Certified correlations of the spin-½ Ising–Heisenberg two-leg ladder with a field along x

Each cell n ∈ ℤ has spins aₙ and bₙ of length ½ (ħ = 1), and

H = Σₙ [aₙ·aₙ₊₁ + bₙ·bₙ₊₁ + 0.25 aᶻₙbᶻₙ − 0.75 (aˣₙ + bˣₙ)].

Bound the mean of O = aˣₙ, averaged over n, in every ground state, and then other correlations.

Bounds are rounded outwards (lower ones down, upper ones up). Widths come from the printed bounds.

The spectrum of O runs from −0.5 to 0.5. A matrix-product state of bond dimension χ = 48 has energy at most U = −0.9664 per cell. A ground state of H is a trial state for H + tΣₙO, so if that operator's energy is at least L(t), then t⟨O⟩ ≥ L(t) − U.

For t = 1, that operator is the sum of the translates of

K = 0.5 a₂·a₃ + 0.5 a₃·a₄ + 0.5 b₁·b₂ + 0.5 b₂·b₃ + 0.14 aᶻ₂bᶻ₂ + 0.11 aᶻ₃bᶻ₃ + 0.04 aˣ₂ + 0.17 aˣ₃ + 0.04 aˣ₄ − 0.12 bˣ₁ − 0.49 bˣ₂ − 0.14 bˣ₃.

The lowest of the 64 levels of K is −1.0635. So ⟨O⟩ ≥ (−1.064 + 0.9664)/1 ≥ −0.098.

For t = −1, take

K = 0.7 a₂·a₃ + 0.3 a₃·a₄ + 0.5 b₁·b₂ + 0.5 b₂·b₃ + 0.24 aᶻ₂bᶻ₂ + 0.01 aᶻ₃bᶻ₃ − 0.62 aˣ₂ − 0.91 aˣ₃ − 0.22 aˣ₄ − 0.12 bˣ₁ − 0.51 bˣ₂ − 0.12 bˣ₃.

The lowest of the 64 levels of K is −1.2594. So ⟨O⟩ ≤ (−1.260 + 0.9664)/(−1) ≤ 0.294.

Averaged over translations, any state's density matrix on the consecutive sites a₁, b₁, a₂, b₂, a₃, b₃, a₄ (written a₁…a₄) has equal marginals on its first and last five spins. Minimizing the energy over all such matrices, at round values of t picked with hindsight from the optimization below, gives:

t | L(t) | ⟨O⟩
−2 | −1.672 | ≤ 0.353
−1 | −1.237 | ≤ 0.271
−0.5 | −1.121 | ≤ 0.310
1 | −1.049 | ≥ −0.083
2 | −1.121 | ≥ −0.078
5 | −2.421 | ≥ −0.291

With t optimized for each side, and shown rounded, the interval closes as follows. Each row rests on separate certificates, which are not printed. Widths are fractions of the operator's spectral range.

best cluster tried of each length, by L(0) | L(0) | best t (lower, upper) | ⟨O⟩ | width | time
a₁…b₂ | −1.503 | 2.75, −1.251 | −0.196 to 0.429 | 63% | 0.03 s
a₁…a₃ | −1.298 | 2.753, −1.254 | −0.195 to 0.429 | 62% | 0.05 s
b₁…a₄ | −1.094 | 1.26, −1.25 | −0.082 to 0.267 | 35% | 0.1 s
a₁…a₄ | −1.060 | 1.46, −1.25 | −0.062 to 0.267 | 33% | 0.7 s

Without any U, a₁…a₄ allows −0.5 to 0.5; with U = −0.694 (χ = 1), −0.213 to 0.484; with U = −0.821 (χ = 2), −0.149 to 0.383; with U = −0.954 (χ = 4), −0.071 to 0.277.

The same method bounds other means. The last two columns, from the density matrix that gives L(0) and from the trial state, are uncertified.

operator | spectral range | proved on a₁…a₄ | width | at L(0) | trial state
aₙ·aₙ₊₁ | 1 | −0.501 to −0.216 | 29% | −0.457 | −0.401
aᶻₙbᶻₙ | 0.5 | −0.171 to 0.119 | 58% | −0.031 | −0.080
aˣₙ | 1 | −0.062 to 0.267 | 33% | 0.069 | 0.096
aˣₙbˣₙ | 0.5 | −0.103 to 0.125 | 46% | 0.009 | 0.010
aʸₙbʸₙ | 0.5 | −0.146 to 0.146 | 58% | −0.0002 | 0.0004
bˣₙaˣₙ₊₁ | 0.5 | −0.103 to 0.124 | 45% | 0.009 | 0.009
bᶻₙaᶻₙ₊₁ | 0.5 | −0.120 to 0.171 | 58% | 0.031 | 0.077
bʸₙaʸₙ₊₁ | 0.5 | −0.146 to 0.146 | 58% | 0.0003 | 0.00002
aˣₙaˣₙ₊₁ | 0.5 | −0.231 to 0.017 | 50% | −0.136 | −0.110

The signs of ⟨aᶻₙbᶻₙ⟩, ⟨aˣₙ⟩, ⟨aˣₙbˣₙ⟩, ⟨aʸₙbʸₙ⟩, ⟨bˣₙaˣₙ₊₁⟩, ⟨bᶻₙaᶻₙ₊₁⟩, ⟨bʸₙaʸₙ₊₁⟩ and ⟨aˣₙaˣₙ₊₁⟩ stay open.